Lehmann's bounds on two ³B₂ levels of two electrons on three charges 3/2 (isosceles triangle with apex angle 120°, R = 2 bohr)

Two electrons move in the continuum around fixed point charges: X(1) and X(3) are each a distance R from X(2), at an angle of 120°, where R = 2. In atomic units Ĥ = h₁ + h₂ + 1/r₁₂, with h = −∇²/2 − (3/2)/r_X(1) − (3/2)/r_X(2) − (3/2)/r_X(3). Energies omit the Coulomb energy among the centres, 2·(9/4)/2 + (9/4)/3.464 ≈ 2.900. The point group is C2v, with X(1) at (0, 1.73, −0.33), X(2) at (0, 0, 0.67) and X(3) at (0, −1.73, −0.33). In the sector ³B₂ (transforming like y), the levels are E₀ ≤ E₁ ≤ …, with each multiplet counted once. Enclose the lowest few together.

Energy bounds are rounded outwards (lower ones and ρ down, upper ones up), and certified gaps are rounded up. The height above E₀ and its percentage come from the printed bounds.

The states of h below −0.502 are counted by the eigenvalues above 1 of its Birman–Schwinger kernel. Expanding that in 1518 Sturmians, with a bound on the rest, shows that eigenvalue number 29 is at most 0.976, so there are only 28: 12×a₁ + 7×b₂ + 6×b₁ + 3×a₂. Gaussian orbitals |i⟩ approximate those, and 3×b₁ + 3×b₂ + 5×a₁ + a₂ more allow for correlation. Bounds on their residuals prove h ≥ Σ eᵢ|i⟩⟨i| − 0.502(1 − P), where P projects on all 40. These are the main ones used below, with their radius about the centre of charge, their mean inverse distance from each kind of centre (which shows where they sit) and their e:

orbital | √⟨r²⟩ | ⟨1/r_X(1)⟩ | ⟨1/r_X(2)⟩ | e
1a₁ | 1.34 | 0.63 | 1.27 | −2.7347
1b₂ | 1.93 | 0.95 | 0.54 | −2.2833
2a₁ | 1.89 | 0.81 | 0.93 | −2.0199
3a₁ | 2.3 | 0.49 | 0.53 | −1.3740
4a₁ | 3.0 | 0.38 | 0.45 | −1.1292
2b₂ | 2.6 | 0.46 | 0.50 | −1.1245
3b₂ | 3.8 | 0.38 | 0.33 | −0.9585
4b₂ | 3.4 | 0.41 | 0.36 | −0.7604

Without repulsion a configuration has its bare energy, the sum of its e. A state with an electron outside P is only known to lie above −2.7347 − 0.502 = −3.2367, a ceiling on every bound from these orbitals. Bazley's projection restores part of the repulsion: by Cauchy–Schwarz, 1/r₁₂ is at least the operator that is (Q r₁₂ Q)⁻¹ on a set Q of configurations and 0 elsewhere, so that replacement lowers every level.

Alone in Q, a configuration is lifted by 1/⟨r₁₂⟩, which is less than its true ⟨1/r₁₂⟩, while the others stay at their bare energies. The lowest few are:

sector | configuration | bare | ⟨r₁₂⟩ | bare + 1/⟨r₁₂⟩ | ⟨1/r₁₂⟩
³B₂ | 1a₁ 1b₂ | −2.7347 − 2.2833 = −5.0180 | 2.594 | −4.63 | 0.438
³B₂ | 1b₂ 2a₁ | −2.2833 − 2.0199 = −4.3032 | 3.082 | −3.98 | 0.380
³B₂ | 1a₁ 2b₂ | −2.7347 − 1.1245 = −3.8592 | 2.734 | −3.49 | 0.433
³B₂ | 1a₁ 3b₂ | −2.7347 − 0.9585 = −3.6932 | 3.750 | −3.43 | 0.318
³B₂ | 1b₂ 3a₁ | −2.2833 − 1.3740 = −3.6573 | 2.845 | −3.31 | 0.426
³B₂ | 1a₁ 4b₂ | −2.7347 − 0.7604 = −3.4951 | 3.497 | −3.21 | 0.346
³B₂ | 1b₂ 4a₁ | −2.2833 − 1.1292 = −3.4125 | 3.384 | −3.12 | 0.340

That projection supplies a ρ ≤ Eₙ. Take the lowest n Ritz functions ψ of K correlated Gaussians, with upper bounds λ and residuals r = (Ĥ − λ)ψ. If their matrix of (Ĥ − x)(Ĥ − ρ) has k negative eigenvalues, then at least k levels lie between x and ρ, so Eₙ₋ₖ > x. That is Lehmann's bound. Even with half its kinetic energy, h is certified to stay above −4.1. So with T the electrons' kinetic energy and any s > 0, Ĥ + c ≥ (T + s)/2 for c = 8.2 + s/2. Dividing the product by Ĥ + c gives a weighted bound, in which (ρ + c)μ takes the place of ‖r‖² when x is near λ, for a certified μ ≥ 2⟨r|(T + s)⁻¹|r⟩. For comparison, "one by one" estimates the gap from applying that to single functions from the top down, each taking as its ρ the better of the result for the level above and Bazley's bound on it.

³B₂ has 17·10 (a₁⊗b₂) + 9·4 (b₁⊗a₂) = 206 configurations. With Q made from the lowest orbitals:

orbitals | size of Q | E₀ ≥ | E₁ ≥ | E₂ ≥
2 | 1 | −4.6326 | −4.3032 | −3.8592
3 | 2 | −4.6249 | −3.9572 | −3.8592
6 | 4 | −4.6199 | −3.9567 | −3.8592
9 | 13 | −4.6142 | −3.9465 | −3.4951
13 | 21 | −4.6139 | −3.9446 | −3.4951
28 | 102 | −4.6112 | −3.9398 | −3.4818
34 | 150 | −4.6080 | −3.9345 | −3.4757
40 | 206 | −4.6043 | −3.9288 | −3.4741

Take n = 2, ρ = −3.475, s = 2 and c = 9.2. In brackets is each Ritz value's gap to its weighted lower bound, with both rounded outwards:

K | λ₀ | λ₁ | seconds
8 | −4.570 (0.228) | −3.883 (0.641) | 0.1
16 | −4.589 (0.063) | −3.907 (0.205) | 0.3
32 | −4.594 (0.012) | −3.915 (0.041) | 0.8
64 | −4.5948 (0.0017) | −3.9165 (0.0058) | 2.6
128 | −4.59498 (0.00019) | −3.91668 (0.00069) | 10
256 | −4.594993 (0.000024) | −3.916704 (0.000094) | 45

At K = 256, the certified gaps compare with the estimates from the matrix's diagonal alone:

level | ‖r‖²/(ρ − λ) | unweighted gap | μ(ρ + c)/(ρ − λ) | weighted gap | one by one
E₀ | 0.0493/1.119993 ≈ 0.044 | 0.045 | 4.53×10⁻⁶·5.725/1.119993 ≈ 2.3×10⁻⁵ | 0.000024 | 3.5×10⁻⁵
E₁ | 0.0721/0.441704 ≈ 0.16 | 0.17 | 7.16×10⁻⁶·5.725/0.441704 ≈ 9.3×10⁻⁵ | 0.000094 | 9.3×10⁻⁵

level | leading configurations (uncertified) | best enclosure | height above E₀
E₀ | 1a₁ 1b₂ 97% | [−4.595017, −4.594993] | —
E₁ | 1b₂ 2a₁ 97% | [−3.916798, −3.916704] | [0.678195, 0.678313] (±0.0087%)